Keeping one direction of a positive remainder for a sum of exponentials

(a) A particle in three dimensions has H = −∇² + V with V = −60e^(−r) + e^(−2r) (ħ²/2m = 1). E₀ is its lowest energy. Compare V with a solvable potential, then improve that bound by the Cauchy–Schwarz inequality.
(b) As in (a), with V = −60e^(−r) + 4e^(−2r).

Bounds are rounded outwards (lower ones down, upper ones up). Percentages come from the rounded numbers as printed.

(a) The ground state has no node, so work among s states. On u = rψ, with u(0) = 0, H acts as −u″ + Vu. Put z = 1 − e^(−r) ∈ (0, 1), so that z′ = 1 − z and V = −59 + 58z + z².

With the Hulthén potential V₀ = −4/z, H₀ has levels eₙ = −(4 + (n + 1)²)²/(2n + 2)² while (n + 1)² < 4, and a continuum from −4. It has φ = z e^(−3r/2) at energy e₀ = −25/4 and a gap Δ = 9/4 above it. The remainder P = V − V₀ + 29 is nonnegative,
  z(V − V₀ + 29) = 4 − 30z + 58z² + z³ = (225/4)(z − 4/15)² + 7z²/4 + z³ ≥ 0
and dropping it gives E₀ ≥ −25/4 − 29 = −141/4.

Keep instead P ≥ |Pφ⟩⟨Pφ|/⟨P⟩ and H₀ ≥ e₀ + Δ(1 − |φ⟩⟨φ|). Their sum exceeds e₀ by at least the lower eigenvalue δ of a 2 × 2 matrix on the span of φ and Pφ, with trace Δ + ⟨P²⟩/⟨P⟩ and determinant Δ⟨P⟩. Averaging over the normalized φ², ⟨zⁿ⁺¹⟩/⟨zⁿ⟩ = (n + 3)/(n + 6), so ⟨1/z²⟩ = 10, ⟨1/z⟩ = 5/2, ⟨z⟩ = 1/2, ⟨z²⟩ = 2/7, ⟨z³⟩ = 5/28 and ⟨z⁴⟩ = 5/42. Then
  ⟨P⟩ = ⟨4/z − 30 + 58z + z²⟩ = 10 − 30 + 29 + 2/7 = 65/7
  ⟨P²⟩ = ⟨16/z² − 240/z + 1364 − 3472z + 3304z² + 116z³ + z⁴⟩ = 160 − 600 + 1364 − 1736 + 944 + 145/7 + 5/42 = 917/6
  trace = 9/4 + (917/6)/(65/7) = 14593/780 and determinant = 585/28
so E₀ ≥ −141/4 + δ = −141/4 + 14593/1560 − √((14593/1560)² − 585/28) > −34.06. From above, φ itself gives E₀ ≤ −141/4 + 65/7 = −727/28 < −25.96.

Take u = (1 + 7z)φ with φ = z e^(−4r), so that u′/φ = 1/z + 9 − 42z. Averaging over the normalized φ², ⟨zⁿ⁺¹⟩/⟨zⁿ⟩ = (n + 3)/(n + 11), so ⟨1/z²⟩ = 45, ⟨1/z⟩ = 5, ⟨z⟩ = 3/11, ⟨z²⟩ = 1/11, ⟨z³⟩ = 5/143 and ⟨z⁴⟩ = 15/1001. Then
  norm = ⟨1 + 14z + 49z²⟩ = 1 + 42/11 + 49/11 = 102/11
  kinetic = ⟨1/z² + 18/z − 3 − 756z + 1764z²⟩ = 45 + 90 − 3 − 2268/11 + 1764/11 = 948/11
  potential = ⟨−59 − 768z − 2078z² + 2856z³ + 49z⁴⟩ = −59 − 2304/11 − 2078/11 + 14280/143 + 105/143 = −4638/13
and E₀ ≤ (948/11 − 4638/13)/(102/11) = −6449/221 < −29.18.

So −34.06 ≤ E₀ ≤ −29.18, a gap of 17% of the binding energy. Numerically (uncertified) E₀ ≈ −29.350. On the same scale the lower bounds −35.25 and −34.06 miss it by 20% and 16%, and the upper bounds −25.96 and −29.18 by 12% and 0.58%. The projection recovers 20% of what dropping P lost. Temple's inequality can't use this φ and this gap, because ⟨P⟩ ≥ Δ.

(b) Put z = 1 − e^(−r) ∈ (0, 1), so that z′ = 1 − z and V = −56 + 52z + 4z².

With the Hulthén potential V₀ = −5/z, H₀ has levels eₙ = −(5 + (n + 1)²)²/(2n + 2)² while (n + 1)² < 5, and a continuum from −5. It has φ = z e^(−2r) at energy e₀ = −9 and a gap Δ = 63/16 above it. The remainder P = V − V₀ + 24 is nonnegative,
  z(V − V₀ + 24) = 5 − 32z + 52z² + 4z³ = (256/5)(z − 5/16)² + 4z²/5 + 4z³ ≥ 0
and dropping it gives E₀ ≥ −9 − 24 = −33.

Averaging over the normalized φ², ⟨zⁿ⁺¹⟩/⟨zⁿ⟩ = (n + 3)/(n + 7), so ⟨1/z²⟩ = 15, ⟨1/z⟩ = 3, ⟨z⟩ = 3/7, ⟨z²⟩ = 3/14, ⟨z³⟩ = 5/42 and ⟨z⁴⟩ = 1/14. Then
  ⟨P⟩ = ⟨5/z − 32 + 52z + 4z²⟩ = 15 − 32 + 156/7 + 6/7 = 43/7
  ⟨P²⟩ = ⟨25/z² − 320/z + 1544 − 3288z + 2448z² + 416z³ + 16z⁴⟩ = 375 − 960 + 1544 − 9864/7 + 3672/7 + 1040/21 + 8/7 = 2627/21
  trace = 63/16 + (2627/21)/(43/7) = 50159/2064 and determinant = 387/16
so E₀ ≥ −33 + δ = −33 + 50159/4128 − √((50159/4128)² − 387/16) > −31.97. From above, φ itself gives E₀ ≤ −33 + 43/7 = −188/7 < −26.85.

Take u = (1 + 7z)φ with φ = z e^(−7r/2), so that u′/φ = 1/z + 19/2 − 77z/2. Averaging over the normalized φ², ⟨zⁿ⁺¹⟩/⟨zⁿ⟩ = (n + 3)/(n + 10), so ⟨1/z²⟩ = 36, ⟨1/z⟩ = 9/2, ⟨z⟩ = 3/10, ⟨z²⟩ = 6/55, ⟨z³⟩ = 1/22 and ⟨z⁴⟩ = 3/143. Then
  norm = ⟨1 + 14z + 49z²⟩ = 1 + 21/5 + 294/55 = 116/11
  kinetic = ⟨1/z² + 19/z + 53/4 − 1463z/2 + 5929z²/4⟩ = 36 + 171/2 + 53/4 − 4389/20 + 1617/10 = 77
  potential = ⟨−56 − 732z − 2012z² + 2604z³ + 196z⁴⟩ = −56 − 1098/5 − 12072/55 + 1302/11 + 588/143 = −4844/13
and E₀ ≤ (77 − 4844/13)/(116/11) = −42273/1508 < −28.03.

So −31.97 ≤ E₀ ≤ −28.03, a gap of 14% of the zero-point energy (27.9). Numerically (uncertified) E₀ ≈ −28.114. On the same scale the lower bounds −33.00 and −31.97 miss it by 18% and 14%, and the upper bounds −26.85 and −28.03 by 4.5% and 0.30%. The projection recovers 21% of what dropping P lost. Temple's inequality can't use this φ and this gap, because ⟨P⟩ ≥ Δ.